Binary alloy on the three-layer fcc(111) film, with V₁, V₁′, V₁″, W and ε_A

The infinite three-layer fcc(111) film consists of the integer points (x, y, z) with x − y ≡ z mod 3 and z = 0, 2 (type A) or 1 (type B), with metric R² = x² + xy + y² + 2z². Each site has an occupation n = 0 or 1, and H = Σ V nᵢnⱼ + Σ W nᵢnⱼnₖ, counting each pair once, with couplings labelled by symmetry class. A solute atom also costs ε_A on type A. A solute atom has n = 1, and a host atom n = 0. W acts on every image of the equilateral triangle (2,−1,0), (0,0,0), (1,1,0) (2/3 per site).

class | R² | example | pairs per site
1 | 3 | (0,0,0) to (1,1,0), A–A | 2
1′ | 3 | (0,0,0) to (1,0,1), A–B | 2
1″ | 3 | (1,0,1) to (0,2,1), B–B | 1

Bound the least energy per site E₀ at each concentration θ from 0 to 1, for (V₁, V₁′, V₁″, W, ε_A) = (10, 5, 5, 4, 5) and (3, 1, 1, −1, 2).

With spatial averages θ = ⟨n⟩, P = ⟨nᵢnⱼ⟩ and T = ⟨nᵢnⱼnₖ⟩, the energy per site is E = 2V₁P₁ + 2V₁′P₁′ + V₁″P₁″ + (2/3)WT + (2/3)ε_A θ_A. An inequality that holds in every state of a small cluster can be averaged over all the cluster's symmetry images. That makes it a linear constraint on these moments in any configuration, periodic or not. Below, a, b, c, … are the values on a cluster's sites, in order, and brackets give the classes of their pairs. Coexisting domains of two structures attain the chord between their points (θ, E). Kanamori's method proves a chord to be E₀ by writing E minus the chord as a sum of nonnegative terms. Overall θ = (2θ_A + θ_B)/3.

For (10, 5, 5, 4, 5), E = (10/3)θ_A + 20P₁ + 10P₁′ + 5P₁″ + (8/3)T. A search of periodic cells suggests these structures, with moments (θ_A, θ_B, P₁, P₁′, P₁″, T):
I: the pure host; (0, 0, 0, 0, 0, 0); θ = 0, E = 0
II: solute atoms only where 3x + z ≡ 1 mod 9 (9-site cell); (0, 1/3, 0, 0, 0, 0); θ = 1/9, E = 0
III: solute atoms only at (0,0,0), (0,2,1), (2,0,2), with periods (2,2,0), (−2,4,0) (12-site cell); (1/4, 1/4, 0, 0, 0, 0); θ = 1/4, E = 5/6
IV: solute atoms only where 3x + z ≡ 0, 2, 4 mod 9 (9-site cell); (1/3, 1/3, 0, 1/9, 0, 0); θ = 1/3, E = 20/9
V: solute atoms only where 3x + z ≡ 0, 1, 4, 5 mod 9 (9-site cell); (1/3, 2/3, 0, 2/9, 1/3, 0); θ = 4/9, E = 5
VI: host atoms only where 4x − y ≡ 0, 2, 3, 5, 8, 10, 12 mod 15 (15-site cell); (2/5, 4/5, 1/15, 4/15, 3/5, 0); θ = 8/15, E = 25/3
VII: host atoms only where 3x + z ≡ 0, 8 mod 9 (9-site cell); (2/3, 1, 1/3, 2/3, 1, 0); θ = 7/9, E = 185/9
VIII: the pure solute; (1, 1, 1, 1, 1, 1); θ = 1, E = 41

Chord I–II is exact, as E = (10/3)θ_A + 20P₁ + 10P₁′ + 5P₁″ + (8/3)T ≥ 0.
On the regular tetrahedron a (0,0,0), b (0,−1,1), c (1,0,1), d (−1,1,1) [types ABBB; ab, ac, ad in class 1′; bc, bd, cd in 1″], the integer N = a+b+c+d has ⟨N⟩ = θ_A + 3θ_B and ⟨N²⟩ = θ_A + 3θ_B + 6P₁′ + 6P₁″, so (N−1)(N−2) ≥ 0 gives L₁ = 1 − θ_A − 3θ_B + 3P₁′ + 3P₁″ ≥ 0.
Chord II–III is exact, as E − (6θ − 2/3) = (2/3)L₁ + 20P₁ + 8P₁′ + 3P₁″ + (8/3)T ≥ 0.
On the regular tetrahedron a (2,−1,0), b (0,0,0), c (1,1,0), d (1,0,1) [types AAAB; ab, ac, bc in 1; ad, bd, cd in 1′], N = a+b+c+d has ⟨N⟩ = 3θ_A + θ_B and ⟨N²⟩ = 3θ_A + θ_B + 6P₁ + 6P₁′, so (N−1)(N−2) ≥ 0 gives L₂ = 1 − 3θ_A − θ_B + 3P₁ + 3P₁′ ≥ 0.
Chord III–IV is exact, as E − ((50/3)θ − 10/3) = (10/9)L₁ + (20/9)L₂ + (40/3)P₁ + (5/3)P₁″ + (8/3)T ≥ 0.
On (2,−1,0), (0,0,0), (1,1,0) [types AAA; all pairs in class 1], (a+b+c−1)(a+b+c−2) ≥ 0 gives L₃ = 1 − 3θ_A + 3P₁ ≥ 0.
On (1,0,1), (2,1,1), (0,2,1) [types BBB; all pairs in class 1″], (a+b+c−1)(a+b+c−2) ≥ 0 gives L₄ = 1 − 3θ_B + 3P₁″ ≥ 0.
Chord IV–V is exact, as E − (25θ − 55/9) = (10/3)L₂ + (10/9)L₃ + (5/3)L₄ + (20/3)P₁ + (8/3)T ≥ 0.
On (1,0,1), (0,2,1) [types BB; in class 1″], L₅ = ⟨(1−a)(1−b)⟩ = 1 − 2θ_B + P₁″ ≥ 0.
On the sites of L₁, N = a+b+c+d has ⟨N⟩ = θ_A + 3θ_B and ⟨N²⟩ = θ_A + 3θ_B + 6P₁′ + 6P₁″, so (N−2)(N−3) ≥ 0 gives L₆ = 3 − 2θ_A − 6θ_B + 3P₁′ + 3P₁″ ≥ 0.
Chord V–VI is exact, as E − ((75/2)θ − 35/3) = (5/2)L₂ + (25/6)L₃ + (5/2)L₅ + (5/6)L₆ + (8/3)T ≥ 0.
On the sites of L₂, N = a+b+c+d has ⟨N⟩ = 3θ_A + θ_B and ⟨N²⟩ = 3θ_A + θ_B + 6P₁ + 6P₁′, so (N−2)(N−3) ≥ 0 gives L₇ = 3 − 6θ_A − 2θ_B + 3P₁ + 3P₁′ ≥ 0.
Chord VI–VII is exact, as E − (50θ − 55/3) = (10/3)L₃ + 5L₅ + (10/3)L₇ + (8/3)T ≥ 0.
On (0,0,0), (1,1,0) [types AA; in class 1], L₈ = ⟨(1−a)(1−b)⟩ = 1 − 2θ_A + P₁ ≥ 0.
On (0,0,0), (1,0,1) [types AB; in class 1′], L₉ = ⟨(1−a)(1−b)⟩ = 1 − θ_A − θ_B + P₁′ ≥ 0.
On (2,−1,0), (0,0,0), (1,1,0) [types AAA; all pairs in class 1; abc in T], ⟨a(1−b)(1−c) + b(1−a)(1−c) + c(1−a)(1−b)⟩ = 3θ_A − 6P₁ + 3T, so L₁₀ = θ_A − 2P₁ + T ≥ 0.
Chord VII–VIII is exact, as E − (92θ − 51) = 5L₅ + (76/3)L₈ + 10L₉ + (8/3)L₁₀ + (32/3)(1 − θ_B) ≥ 0.

The formation energies E − 41θ are −41/9 (II), −113/12 (III), −103/9 (IV), −119/9 (V), −203/15 (VI) and −34/3 (VII). A linear program at fixed θ also bounds E₀, starting from the range that the one-site moments leave each term alone (Fréchet's inequalities). The table gives its bound at the θ of II, III, IV, V, VI and VII as larger clusters are admitted, and the worst gap there, relative to the 9764/2187 by which VII beats a random arrangement with the same θ, which has E = 54719/2187.

θ | 1/9 | 1/4 | 1/3 | 4/9 | 8/15 | 7/9 | gap
each term alone (Fréchet) | 0 | 5/12 | 5/6 | 25/18 | 11/3 | 185/9 | 105%
plus L on ≤ 3 sites | 0 | 25/36 | 10/9 | 25/9 | 65/9 | 185/9 | 50%
plus L on ≤ 4 sites | 0 | 5/6 | 20/9 | 5 | 25/3 | 185/9 | 0

For (3, 1, 1, −1, 2), E = (4/3)θ_A + 6P₁ + 2P₁′ + P₁″ − (2/3)T. The candidates are:
I: θ = 0, E = 0
II: θ = 1/9, E = 0
III: θ = 1/4, E = 1/3
IV: θ = 1/3, E = 2/3
V: θ = 4/9, E = 11/9
IX: host atoms only where 3x + z ≡ 0, 2, 3, 8 mod 9 (9-site cell); (1/3, 1, 0, 1/3, 1, 0); θ = 5/9, E = 19/9
VII: θ = 7/9, E = 47/9
VIII: θ = 1, E = 29/3

On the sites of L₁₀, ⟨ab(1−c) + ac(1−b) + bc(1−a)⟩ = 3P₁ − 3T, so L₁₁ = P₁ − T ≥ 0.
Chord I–II is exact, as E = (2/3)L₁₁ + (4/3)θ_A + (16/3)P₁ + 2P₁′ + P₁″ ≥ 0.
Chord II–III is exact, as E − ((12/5)θ − 4/15) = (4/15)L₁ + (2/3)L₁₁ + (16/3)P₁ + (6/5)P₁′ + (1/5)P₁″ ≥ 0.
Chord III–IV is exact, as E − (4θ − 2/3) = (1/3)L₁ + (1/3)L₂ + (2/3)L₁₁ + (13/3)P₁ ≥ 0.
Chord IV–V is exact, as E − (5θ − 1) = (2/3)L₂ + (1/3)L₄ + (2/3)L₁₁ + (10/3)P₁ ≥ 0.
Chord V–IX is exact, as E − (8θ − 7/3) = (2/3)L₂ + (2/3)L₃ + L₅ + (2/3)L₁₁ + (4/3)P₁ ≥ 0.
On the sites of L₁₀, L₁₂ = ⟨(1−a)(1−b)(1−c)⟩ = 1 − 3θ_A + 3P₁ − T ≥ 0.
Chord IX–VII is exact, as E − (14θ − 17/3) = (4/3)L₃ + L₅ + 2L₉ + (2/3)L₁₂ + (2/3)(1 − θ_B) ≥ 0.
Chord VII–VIII is exact, as E − (20θ − 31/3) = L₅ + 4L₈ + 2L₉ + (2/3)L₁₂ + (8/3)(1 − θ_B) ≥ 0.
The formation energies E − (29/3)θ are −29/27 (II), −25/12 (III), −23/9 (IV), −83/27 (V), −88/27 (IX) and −62/27 (VII).

The searches whose results were kept took 0.7 s.